Choosing N-representability conditions beyond P, Q and G: 10 electrons in 8 orbitals of glycolonitrile with its C2–H7 bond stretched to 2.15 Å

Glycolonitrile (C₂H₃NO, SMILES OCC#N, with its heavy atoms numbered from the left), with its C2–H7 bond stretched from 1.10 to 2.15 Å. Bond lengths in Å: O–C2 1.41; C2–H6 1.10. We keep 10 electrons in 8 atom-centred combinations of RHF/cc-pVDZ orbitals, and freeze the other 20. They are 1 = sp(O→C2), 2 = sp(C2→O), 3 = sp(O), 4 = sp(C2→H6), 5 = s(H6), 6 = p(O), 7 = sp(C2→H7), 8 = s(H7).

H = Σ h_pq E_pq + ½ Σ (pq|rs)(E_pq E_rs − δ_qr E_ps), where E_pq = a_p†a_q + b_p†b_q, and a and b annihilate up and down electrons. Our bounds are for this finite model, defined by these rounded integrals, with h_pq = h_qp, (pq|rs) = (qp|rs) = (rs|pq) and all others zero. Repulsion integrals under 10 were replaced by their mean field. All energies are in millihartree.
h11 = −5528, h22 = −4383, h33 = −5182, h44 = −4048, h55 = −3034, h66 = −4959, h77 = −3816, h88 = −2411, h12 = −478, h13 = −347, h14 = 39, h15 = −41, h16 = −1, h17 = 21, h23 = −84, h24 = −196, h25 = −108, h26 = 21, h27 = −135, h28 = 4, h34 = 30, h35 = −19, h36 = 3, h37 = −77, h38 = 18, h45 = −399, h46 = 66, h47 = 8, h48 = −1, h56 = −17, h57 = 7, h58 = −24, h67 = −19, h68 = 3, h78 = −25
(11|11) = 1031, (11|22) = 537, (11|33) = 735, (11|44) = 383, (11|55) = 265, (11|66) = 770, (11|77) = 371, (11|88) = 199, (22|22) = 786, (22|33) = 388, (22|44) = 640, (22|55) = 371, (22|66) = 422, (22|77) = 578, (22|88) = 239, (33|33) = 902, (33|44) = 295, (33|55) = 221, (33|66) = 718, (33|77) = 302, (33|88) = 191, (44|44) = 827, (44|55) = 503, (44|66) = 324, (44|77) = 588, (44|88) = 242, (55|55) = 799, (55|66) = 242, (55|77) = 355, (55|88) = 191, (66|66) = 772, (66|77) = 316, (66|88) = 186, (77|77) = 633, (77|88) = 294, (88|88) = 616
(12|12) = 17, (13|13) = 65, (16|16) = 71, (24|24) = 62, (27|27) = 52, (36|36) = 92, (45|45) = 16, (47|47) = 59
(11|12) = 10, (11|13) = 67, (11|14) = −27, (11|17) = −17, (11|24) = 30, (11|25) = 15, (11|27) = 16, (11|47) = −20, (11|78) = −13, (22|12) = 33, (22|13) = 36, (22|23) = −41, (22|24) = 29, (22|25) = 19, (22|27) = 14, (22|45) = −19, (22|47) = −24, (22|57) = 15, (22|78) = −26, (33|12) = −18, (33|13) = 14, (33|14) = −20, (33|17) = −16, (33|23) = 32, (33|24) = 18, (33|25) = 12, (33|27) = 22, (33|47) = −10, (44|13) = 23, (44|14) = 15, (44|17) = 12, (44|23) = −35, (44|24) = 20, (44|26) = −10, (44|27) = −24, (44|46) = 19, (44|78) = −25, (55|13) = 11, (55|23) = −16, (55|24) = 15, (55|25) = −26, (55|26) = −10, (55|27) = −20, (55|45) = 28, (55|46) = 10, (55|57) = −31, (66|13) = 27, (66|14) = −20, (66|17) = −14, (66|23) = 14, (66|24) = 23, (66|25) = 13, (66|27) = 13, (66|47) = −15, (77|13) = 26, (77|17) = 11, (77|23) = −26, (77|24) = −10, (77|25) = 14, (77|27) = 25, (77|37) = −11, (77|45) = −13, (77|47) = 26, (77|57) = 16, (77|78) = −15, (88|13) = 11, (88|27) = 13, (88|47) = 18
(16|24) = −13, (16|36) = 40, (24|47) = −12, (27|47) = 10

How cheaply can we bound the energy E of the lowest singlet to within 0.3? The variational 2-RDM (two-electron reduced density matrix) lower bound, or bootstrap, is a semidefinite program. Its unknowns are the one- and two-body moments (expectation values), and it minimizes ⟨H⟩ under conditions that the true state meets. The moments that it finds, the minimizer, need not be those of any state. They can be taken real, and averaged over spin rotations. We start with the sum rules ⟨N⟩ = 10, ⟨E_pq N⟩ = 10⟨E_pq⟩ and ⟨S²⟩ = 0, and with ⟨O†O⟩ ≥ 0 for every O that removes two electrons (the P condition), adds two (Q) or moves one (G). At each step we try further conditions, going on to larger ones, up to a limit, if none gains much. We shortlist them by their results, and from that list keep the cheapest that meets the target, or else the cheapest that gains at least nine tenths as much as the best.

For orbital 1, say, α1 = a1†a1, β1 = b1†b1, α1′ = 1 − α1, n1 = E11, m1 = 2 − n1, and S1 is its spin. A configuration lists the number of electrons in each orbital. The upper bound comes from a trial state, here the lowest singlet eigenvector, at −26478.254. Its main configurations, with their weights rounded down, are 11211211 25.4%, 20211211 14.7%, 11220211 11.4%, 20220211 7.3%, 11202211 6.5%, 02211211 5.0%. Numbers are computed in floating point unless they are called proved. Proved bounds are rounded outwards. Unproved energies and gains can be off by 1 in their last digit, as we round them so that they add up. Working uses the printed numbers, an expectation value given without working uses the unrounded moments, and a 0 may be a small number rounded.

Step 1. P, Q and G give −26484.760, which leaves a gap of 6.506. We show a few of the moments, rounded, in units of 10⁻⁴. We mostly pick ones that differ a lot from the trial state's, or that a test below depends on.
moment | meaning | trial state | minimizer
S1·S2 | spin correlation of sp(O→C2) and sp(C2→O) | −4148 | −4193
S1·S8 | spin correlation of sp(O→C2) and s(H7) | 165 | 300
S2·S7 | spin correlation of sp(C2→O) and sp(C2→H7) | 175 | 309
S4·S5 | spin correlation of sp(C2→H6) and s(H6) | −4227 | −4288
E46 | an electron from p(O) to sp(C2→H6) | −1275 | −1314
E42² | a pair from sp(C2→O) to sp(C2→H6) | −61 | −172
E54m4 | an electron from sp(C2→H6) to s(H6), times holes in sp(C2→H6) | 3980 | 3948
Against the trial state, the minimizer changes the terms of H that move no electrons by −8.03. Among the others, it saves most on moving an electron from p(O) to sp(C2→H6) (−0.77), then a pair from sp(C2→O) to sp(C2→H6) (−0.69), then an electron from sp(C2→O) to sp(C2→H7) (−0.37).

Erdahl's T1 condition is ⟨O†O + OO†⟩ ≥ 0 for any sum O of products of three annihilators. The three-body terms cancel. T2 is like T1, but for products of a creator followed by two annihilators. The negative eigenvalues of the whole T1 matrix, over spin orbitals, add up to −1298 in those units, with most weight on products of the orbitals 457 (7%), 458 (6%), 127 (6%) and 278 (5%). Those of T2 add up to −6974, led by 7†78 (2%), 8†78 (2%), 4†45 (2%) and 5†45 (2%).

To find the numbered tests, we scan thousands of simple inequalities at the minimizer, and pick a few that it breaks, favouring short ones with a large estimated gain.

(1) This tests the amplitude for moving an electron from sp(C2→H6) to s(H6) with the T2 operators u = b4†a4a5, v = b5†a4a5 and w = b7†a5a7, writing (u,v) for ⟨u†v + vu†⟩.
(u,u) = ⟨α4β4′α5 + α4′β4α5′⟩ = ⟨β4 − α4β4 + α4α5 − β4α5⟩ = 5716 − 2816 + 129 − 2988 = 41
(v,v) = ⟨α4α5β5′ + α4′α5′β5⟩ = ⟨β5 + α4α5 − α4β5 − α5β5⟩ = 4409 + 129 − 2988 − 1457 = 93
(w,w) = ⟨α5α7β7′ + α5′α7′β7⟩ = ⟨β7 + α5α7 − α5β7 − α7β7⟩ = 5102 + 2183 − 2394 − 1099 = 3792
(u,v) = ⟨b5†b4 − b5†b4α4 − b5†b4α5⟩ = 4772 − 2798 − 2035 = −61
(u,w) = ⟨a4†b7†b4a7⟩ = −212
(v,w) = ⟨a7†b5†b7a4⟩ = 29
For O = 20u + 12v + w, (O,O) = 400(41) + 144(93) + 3792 + 480(−61) + 40(−212) + 24(29) = −3480, which is impossible. The trial state gives 6235.

(2) This tests the amplitude for moving two electrons from sp(O→C2) and sp(C2→H7) to sp(C2→O) and s(H7) with the T1 operators u = a1a2b7, v = a1b2a7 and w = a2b2a8.
(u,u) = ⟨α1α2β7 + α1′α2′β7′⟩ = ⟨1 − α1 − α2 − β7 + α1α2 + α1β7 + α2β7⟩ = 10000 − 6122 − 3894 − 5102 + 22 + 3271 + 1834 = 9
(v,v) = ⟨α1β2α7 + α1′β2′α7′⟩ = ⟨1 − α1 − β2 − α7 + α1β2 + α1α7 + β2α7⟩ = 10000 − 6122 − 3894 − 5102 + 2817 + 3063 + 1834 = 2596
(w,w) = ⟨α2β2α8 + α2′β2′α8′⟩ = ⟨1 − α2 − β2 − α8 + α2β2 + α2α8 + β2α8⟩ = 10000 − 3894 − 3894 − 5017 + 1089 + 1880 + 2094 = 2258
(u,v) = ⟨−a2†b7†b2a7⟩ = 206
(u,w) = ⟨a8†b2†b7a1⟩ = 85
(v,w) = ⟨a2†a8†a7a1⟩ = 1864
For O = 18u − 2v + w, (O,O) = 324(9) + 4(2596) + 2258 − 72(206) + 36(85) − 4(1864) = −3670, which is impossible. The trial state gives 4073. Mixing in 3670/7743 ≈ 47% of the trial state would repair it, so alone it can close at most that much of the gap.

T2′ extends T2 by letting each of its two squares add its own single annihilators, on any of the same orbitals, to O. Braces limit O to some orbitals. Three sets in braces give the orbitals for each of O's three factors. Doublet or quartet limits O to that spin. We can ask that a few orbitals have a positive reduced density matrix, with only the electron numbers and spins that the other orbitals can complete. Its higher moments are new unknowns, shared with any other condition on those orbitals.
A condition's cost is its number of Lagrange multipliers: one for an equation or inequality, and r(r + 1)/2 for each spin block with r rows, which makes 6304 for P, Q and G. Its least eigenvalue is that of its matrix at the current minimizer, in the moments' units, with a row for each distinct product of operators. Its gain is the rise in the bound when we add it and solve again. A density matrix has a row for each allowed state. Higher moments are chosen to make the least eigenvalue as large as possible, even where kept conditions share them.
To search for good orbitals for a type of condition, we estimate the gains of many choices, solve with up to three of the most promising, and list the best. Other candidates may just take the orbitals of a numbered test. In all we solve with 12 conditions, and list 8.
condition | cost | least eigenvalue | gain
(2) alone | 1 | – | 0.095
density matrix of {4,5,7} | 105 | −2.3 | 0.414
(1) for every choice of orbitals | 336 | – | 0.067
density matrices of all pairs | 420 | 0.03 | 0.000
T2′ on {4,5,7} | 606 | −25 | 0.222
quartet T1 on {1,2,3,4,5,6,7} | 630 | −12 | 0.256
T2 on {1,2,7,8}†{1,2}{1,2,7,8} | 1386 | −41 | 0.747
T1 on {5,8}{4,5,7}{1,2,4,6,7,8} | 1516 | −40 | 1.349
We keep T1 on {5,8}{4,5,7}{1,2,4,6,7,8}, and the gap falls to 5.157.

Step 2.
moment | meaning | trial state | minimizer
S1·S2 | spin correlation of sp(O→C2) and sp(C2→O) | −4148 | −4183
S2·S7 | spin correlation of sp(C2→O) and sp(C2→H7) | 175 | 297
S2·S8 | spin correlation of sp(C2→O) and s(H7) | −187 | −312
E46 | an electron from p(O) to sp(C2→H6) | −1275 | −1321
E42² | a pair from sp(C2→O) to sp(C2→H6) | −61 | −173

The negative eigenvalues of T1 add up to −823, led by 127 (8%), 128 (6%), 145 (5%) and 457 (5%). Those of T2 add up to −4541, led by 8†12 (2%), 7†12 (2%), 2†12 (2%) and 2†45 (2%).

(3) This tests the spins and occupations of sp(O→C2), sp(C2→O) and s(H7) with the T2 operators u = b2†a2a8, v = b1†a1a8 and w = b1†a1a2.
(u,u) = ⟨α2β2′α8 + α2′β2α8′⟩ = ⟨β2 − α2β2 + α2α8 − β2α8⟩ = 3892 − 1093 + 1884 − 2092 = 2591
(v,v) = ⟨α1β1′α8 + α1′β1α8′⟩ = ⟨β1 − α1β1 + α1α8 − β1α8⟩ = 6123 − 3321 + 3135 − 2947 = 2990
(w,w) = ⟨α1β1′α2 + α1′β1α2′⟩ = ⟨β1 − α1β1 + α1α2 − β1α2⟩ = 6123 − 3321 + 21 − 2810 = 13
(u,v) = ⟨−a1†b2†b1a2⟩ = −2789
(u,w) = ⟨a8†b1†b2a1⟩ = −107
(v,w) = ⟨a8†a2α1 − a8†a2β1⟩ = 94 − (−13) = 107
For O = 12u + 11v + 5w, (O,O) = 144(2591) + 121(2990) + 25(13) + 264(−2789) + 120(−107) + 110(107) = −2147, which is impossible. The trial state gives 2240. So alone it can close at most 2147/4387 ≈ 49% of the gap.

(4) This tests the amplitude for moving an electron from sp(O→C2) to sp(C2→H7) with the T1 operators u = a1a2b7, v = a1b2a7 and w = a2a7b7.
(u,u) = ⟨α1α2β7 + α1′α2′β7′⟩ = ⟨1 − α1 − α2 − β7 + α1α2 + α1β7 + α2β7⟩ = 9
(v,v) = ⟨α1β2α7 + α1′β2′α7′⟩ = ⟨1 − α1 − β2 − α7 + α1β2 + α1α7 + β2α7⟩ = 2598
(w,w) = ⟨α2α7β7 + α2′α7′β7′⟩ = ⟨1 − α2 − α7 − β7 + α2α7 + α2β7 + α7β7⟩ = 877
(u,v) = ⟨−a2†b7†b2a7⟩ = 198
(u,w) = ⟨a7†a1 − a7†a1α2 − a7†a1β7⟩ = 36
(v,w) = ⟨−a2†b7†b2a1⟩ = −85
For O = 15u − v − w, (O,O) = 225(9) + 2598 + 877 − 30(198) − 30(36) + 2(−85) = −1690, which is impossible. The trial state gives 2453. So alone it can close at most 1690/4143 ≈ 41% of the gap.

We solve with 20 conditions, and list 12. From a long list like this one we also drop some at random, but never the best of all.
condition | cost | least eigenvalue | gain
(4) alone | 1 | – | 0.073
(3) alone | 1 | – | 0.115
(4) with any coefficients | 6 | −8.4 | 0.083
(3) for every choice of orbitals | 336 | – | 0.115
density matrices of all pairs | 420 | 0.15 | 0.000
T1 on {1,8}{2,7,8}{1,4,7,8} | 423 | −27 | 0.512
quartet T1 on {1,2,3,4,5,6,7} | 630 | −7.1 | 0.190
quartet T2 on {1,2,4,7,8} | 1275 | −24 | 0.843
T2 on {1,2,7,8}†{1,2}{1,2,7,8} | 1386 | −38 | 0.692
T1 on {1,2,3,4,7,8} | 2695 | −33 | 0.892
T2′ on {1,2,7,8} | 2928 | −46 | 0.752
T2 on {1,2,3,7,8}†{2,7,8}{1,2,7,8} | 3315 | −45 | 0.815
We keep quartet T2 on {1,2,4,7,8}, and the gap falls to 4.314.

Step 3.
moment | meaning | trial state | minimizer
S1·S7 | spin correlation of sp(O→C2) and sp(C2→H7) | −188 | −256
S2·S7 | spin correlation of sp(C2→O) and sp(C2→H7) | 175 | 243
S2·S8 | spin correlation of sp(C2→O) and s(H7) | −187 | −252
E46 | an electron from p(O) to sp(C2→H6) | −1275 | −1316
E42² | a pair from sp(C2→O) to sp(C2→H6) | −61 | −172

The negative eigenvalues of T1 add up to −630, led by 145 (6%), 457 (5%), 127 (5%) and 245 (4%). Those of T2 add up to −3393, led by 2†45 (2%), 5†45 (2%), 4†45 (2%) and 1†45 (2%).

Three-positivity is ⟨O†O⟩ ≥ 0 for every O with terms of degree one and three, with the three-body moments as new unknowns.
We solve with 10 conditions, and list 7.
condition | cost | least eigenvalue | gain
three-positivity on {1,2,3} | 1094 | 0.14 | 0.000
quartet T1 | 1596 | −8.4 | 0.235
T1 on {4,5,7,8}{1,2,4,5,8}{1,2,5,7,8} | 2556 | −15 | 0.506
T1 on {1,2,3,4,7,8} | 2695 | −14 | 0.252
T1 on {1,2,3,4,5,6,7} | 6958 | −20 | 1.313
T1 on {2,4,8}{2,3,4,5,7,8}{1,3,4,5,6,7,8} | 7732 | −19 | 1.452
T2 on {1,2,4,5,7,8}†{5,7,8}{2,4,5,7,8} | 9486 | −19 | 0.293
We keep T1 on {1,2,3,4,5,6,7}, and the gap falls to 3.001.

Step 4.
moment | meaning | trial state | minimizer
S1·S7 | spin correlation of sp(O→C2) and sp(C2→H7) | −188 | −232
S1·S8 | spin correlation of sp(O→C2) and s(H7) | 165 | 210
S2·S7 | spin correlation of sp(C2→O) and sp(C2→H7) | 175 | 220
E13 | an electron from sp(O) to sp(O→C2) | 39 | 48
E46 | an electron from p(O) to sp(C2→H6) | −1275 | −1302
Against the trial state, the minimizer changes the terms of H that move no electrons by −2.38. Among the others, it saves most on moving an electron from p(O) to sp(C2→H6) (−0.51), then an electron from sp(O) to sp(O→C2) (−0.41), then an electron from sp(O) to sp(C2→H7) (−0.37).

The negative eigenvalues of T1 add up to −341, led by 457 (6%), 128 (5%), 145 (5%) and 278 (4%). Those of T2 add up to −2080, led by 8†78 (2%), 7†78 (2%), 8†57 (2%) and 7†88 (2%).

We solve with 11 conditions, and list 9.
condition | cost | least eigenvalue | gain
density matrices of all pairs | 420 | 0.14 | 0.000
three-positivity on {1,2,3} | 1094 | 0.12 | 0.000
density matrices of {1,2,7,8} and {2,5,7,8} | 1804 | −0.32 | 0.468
quartet T2 on {1,2,4,5,7}†{1,4,5,7,8}{2,4,5,7,8} | 2850 | −4.9 | 0.130
quartet T2 on {1,2,4,5,7,8} | 4095 | −7.2 | 0.273
T1 on {2,4,8}{2,3,4,5,7,8}{1,3,4,5,6,7,8} | 7732 | −16 | 0.547
quartet T2 on {1,2,3,4,5,7,8} | 10878 | −13 | 0.855
quartet T2 on {1,2,3,4,5,7,8}†{1,3,4,5,8}{2,3,4,5,6,7,8} | 15400 | −15 | 1.017
all of T1 | 15792 | −20 | 1.030
We keep quartet T2 on {1,2,3,4,5,7,8}†{1,3,4,5,8}{2,3,4,5,6,7,8}, and the gap falls to 1.984.

Step 5.
moment | meaning | trial state | minimizer
S1·S7 | spin correlation of sp(O→C2) and sp(C2→H7) | −188 | −221
S1·S8 | spin correlation of sp(O→C2) and s(H7) | 165 | 194
S2·S7 | spin correlation of sp(C2→O) and sp(C2→H7) | 175 | 205
E42 | an electron from sp(C2→O) to sp(C2→H6) | 162 | 169
E46 | an electron from p(O) to sp(C2→H6) | −1275 | −1299

The negative eigenvalues of T1 add up to −90, led by 457 (9%), 788 (6%), 488 (5%) and 177 (4%). Those of T2 add up to −610, led by 7†88 (4%), 8†78 (3%), 8†77 (3%) and 7†78 (3%).

We solve with 6 conditions, and list 5.
condition | cost | least eigenvalue | gain
density matrix of {2,4,7,8} | 902 | −0.15 | 0.196
quartet T1 | 1596 | −2.5 | 0.015
all of T1 | 15792 | −8.6 | 0.395
quartet T2 | 25200 | −4.8 | 0.252
T2 on {1,2,3,4,5,6,7,8}†{4,5,7,8}{1,2,5,6,7,8} | 59268 | −14 | 0.473
We keep T2 on {1,2,3,4,5,6,7,8}†{4,5,7,8}{1,2,5,6,7,8}, and the gap falls to 1.511.

Step 6.
moment | meaning | trial state | minimizer
S1·S7 | spin correlation of sp(O→C2) and sp(C2→H7) | −188 | −213
S2·S7 | spin correlation of sp(C2→O) and sp(C2→H7) | 175 | 197
S2·S8 | spin correlation of sp(C2→O) and s(H7) | −187 | −209
E46 | an electron from p(O) to sp(C2→H6) | −1275 | −1292
E73 | an electron from sp(O) to sp(C2→H7) | 1447 | 1463

The negative eigenvalues of T1 add up to −38, led by 788 (11%), 122 (9%), 455 (7%) and 112 (6%). Those of T2 add up to −257, led by 1†12 (3%), 2†12 (3%), 8†78 (2%) and 5†45 (2%).

condition | cost | least eigenvalue | gain
all of T1 | 15792 | −4.1 | 0.227
three-positivity on {2,4,5,7,8} | 21330 | −1.2 | 0.088
T2 on {1,2,3,4,5,6,7}†{1,2,4,5,7}{1,2,3,4,5,6} | 57456 | −3.0 | 0.154
We keep all of T1, and the gap falls to 1.284.

Step 7.
moment | meaning | trial state | minimizer
S1·S7 | spin correlation of sp(O→C2) and sp(C2→H7) | −188 | −209
S2·S7 | spin correlation of sp(C2→O) and sp(C2→H7) | 175 | 194
S5·S7 | spin correlation of s(H6) and sp(C2→H7) | −218 | −238
E46 | an electron from p(O) to sp(C2→H6) | −1275 | −1291
E73 | an electron from sp(O) to sp(C2→H7) | 1447 | 1462
Against the trial state, the minimizer changes the terms of H that move no electrons by −1.19. Among the others, it saves most on moving an electron from p(O) to sp(C2→H6) (−0.31), then an electron from sp(O) to sp(C2→H7) (−0.28), then an electron from sp(O) to sp(C2→O) (−0.21).

The negative eigenvalues of T2 add up to −195, led by 1†12 (4%), 2†12 (3%), 8†78 (2%) and 4†45 (2%).

condition | cost | least eigenvalue | gain
quartet T2 on {1,2,3,4,5,6,7,8}†{1,3,4,5,7,8}{2,3,4,5,7,8} | 14196 | −0.84 | 0.020
three-positivity on {1,2,4,5,7} | 21330 | −2.3 | 0.154
quartet T2 | 25200 | −1.3 | 0.081
T2 on {1,2,3,4,5,6,7}†{1,2,4,5,7}{1,2,3,4,5,6} | 57456 | −2.5 | 0.088
We keep three-positivity on {1,2,4,5,7}, and the gap falls to 1.130.

In one more step we solve with 4 conditions, but the one that we would keep narrows the gap by only 5%. We stop without it.

These seven additions cost 121539, and fall short of the target. Leaving out each addition in turn would lose 0.000, 0.000, 0.000, 0.054, 0.333, 0.194 and 0.154. For comparison, P, Q and G would leave 2.000 with all of T1 at a cost of 15792, or 0.139 with all of T2′ at a cost of 164856.

For the conditions that we kept, the Lagrange multipliers write H as a constant plus terms with nonnegative expectation values (a sum-of-squares certificate, too long to print). Rounding them and the trial state, checking in exact arithmetic and rounding the result outwards proves −26479.384 ≤ E ≤ −26478.253.
Evaluating the certificate in the trial state shows where the remaining gap is, rounded so as to add up: 0.007 in P, 0.079 in Q, 0.289 in G, 0.114 in quartet T2 on {1,2,3,4,5,7,8}†{1,3,4,5,8}{2,3,4,5,6,7,8}, 0.239 in T2 on {1,2,3,4,5,6,7,8}†{4,5,7,8}{1,2,5,6,7,8}, 0.294 in all of T1 and 0.108 in three-positivity on {1,2,4,5,7}. The other conditions have under 0.001 each.